How densely can bosons fill a Landau level with some angular momenta forbidden?

Bosons with two flavours occupy one Landau level of the infinite plane, with magnetic length 1, and m is a pair's relative angular momentum. We bound the greatest filling ν, in particles per flux quantum, at which (a) no pair has m = 0, 1 or 3; (b) no pair has m = 0, 1, 2 or 5; (c) no pair has m = 0, 1, 3, 4 or 5.

Ceilings on ν are rounded up, and ratios come from the printed numbers.

The guiding centres Rⱼ have a structure factor s = ⟨|Σⱼ exp(ik·Rⱼ)|²⟩/N ≥ 0, averaged over angles and without the mean density's peak. Write x = k² and [f] = ∫s f exp(−x/2) dx. A particle has on average aₘ = 2ν − 2(−1)ᵐ + [Lₘ] ≥ 0 partners of relative angular momentum m, with Laguerre's Lₘ(x). Swapping a pair's flavours gives (−1)ᵐ, so the SU(2) generators' structure factor, also nonnegative, has moments [Lₘ]′ = 3 + (1/2)aₘ for even m and −3 − (3/2)aₘ for odd m. A nonnegative function has a nonnegative moment, and adding amplitudes until only ν is left caps ν. Interval arithmetic proves each inequality for all x ≥ 0.

(a) a₀ = a₁ = a₃ = 0. Laughlin's Π(zᵢ − zⱼ)², in one flavour, reaches ν = 1/2.
W = 0.86L₀ + 0.15L₁ − 0.02L₃ = 0.99 − 0.09x − 0.06x²/2 + 0.02x³/6 ≥ 0

x | 0.5 | 1 | 2 | 5.1 | 7.4 | 10 | 15
W | 0.938 | 0.873 | 0.717 | 0.193 | 0.032 | 0.423 | 4.140

So 0 ≤ [W] = 1.46 − 1.98ν, and ν ≤ 0.7374.

(b) a₀ = a₁ = a₂ = a₅ = 0. Laughlin's Π(zᵢ − zⱼ)⁴, in one flavour, reaches ν = 1/4.
W = 0.63L₀ + 0.25L₁ + 0.13L₂ = 1.01 − 0.51x + 0.13x²/2 ≥ 0

x | 0.5 | 1 | 1.5 | 2 | 4 | 7 | 10.5 | 15
W | 0.771 | 0.565 | 0.391 | 0.250 | 0.010 | 0.625 | 2.821 | 7.985

So 0 ≤ [W] = 1.02 − 2.02ν, and ν ≤ 0.5050.

(c) a₀ = a₁ = a₃ = a₄ = a₅ = 0. Laughlin's Π(zᵢ − zⱼ)⁶, in one flavour, reaches ν = 1/6.
W = 0.8715L₀ + 0.191L₁ − 0.0005L₂ − 0.0335L₃ − 0.02L₄ − 0.0085L₅ = 1 + 0.033x − 0.306x²/2 + 0.1985x³/6 − (1/16)x⁴/24 + 0.0085x⁵/120 ≥ 0
Y = 0.003L₀ + 0.001L₂ − 0.001L₃ − 0.001L₅ = 0.002 + 0.006x − 0.012x²/2 + 0.011x³/6 − 0.005x⁴/24 + 0.001x⁵/120 ≥ 0

x | 0.5 | 1 | 2 | 3.1 | 4 | 6.4 | 9.3 | 13.6
W | 0.982 | 0.911 | 0.679 | 0.397 | 0.207 | 0.008 | 0.132 | 0.236
Y | 0.004 | 0.004 | 0.002 | 0.001 | 0.003 | 0.015 | 0.035 | 0.336

So 0 ≤ [W] + [Y]′ = 1.422 − 2ν, and ν ≤ 0.7110.

Optimized ceilings on ν follow, first from the pair constraints up to a given m, and last with one group of them left out.

Constraints | (a) | (b) | (c) | Time
m ≤ 3 | 0.7288 | – | – | 0.03 s
m ≤ 5 | 0.6961 | 0.5001 | 0.6961 | 0.05 s
m ≤ 7 | 0.6948 | 0.4856 | 0.6948 | 0.06 s
m ≤ 11 | 0.6935 | 0.4708 | 0.6935 | 0.1 s
m ≤ 15 | 0.6923 | 0.4652 | 0.6923 | 0.2 s
m ≤ 19 | 0.6922 | 0.4640 | 0.6922 | 0.2 s
m ≤ 19 without aₘ ≥ 0 | 0.7285 | 0.4857 | 0.6960 | –
m ≤ 19 without the flavour channel | 0.6922 | 0.4875 | 0.6922 | –

So the greatest filling lies (a) between 1/2 and 0.6922, a ratio of 1.38; (b) between 1/4 and 0.4640, a ratio of 1.86; (c) between 1/6 and 0.6922, a ratio of 4.15. With pair constraints alone, the relaxations' optima begin with these uncertified amplitudes, where 0 means under 0.0005:

m | 0 | 1 | 2 | 3 | 4 | 5 | 6 | 7 | 8 | 9
(a) aₘ | 0 | 0 | 5.52 | 0 | 0 | 0 | 0 | 5.12 | 4.58 | 0
(b) aₘ | 0 | 0 | 0 | 3.18 | 2.89 | 0 | 0 | 0 | 0 | 0
(c) aₘ | 0 | 0 | 5.52 | 0 | 0 | 0 | 0 | 5.12 | 4.58 | 0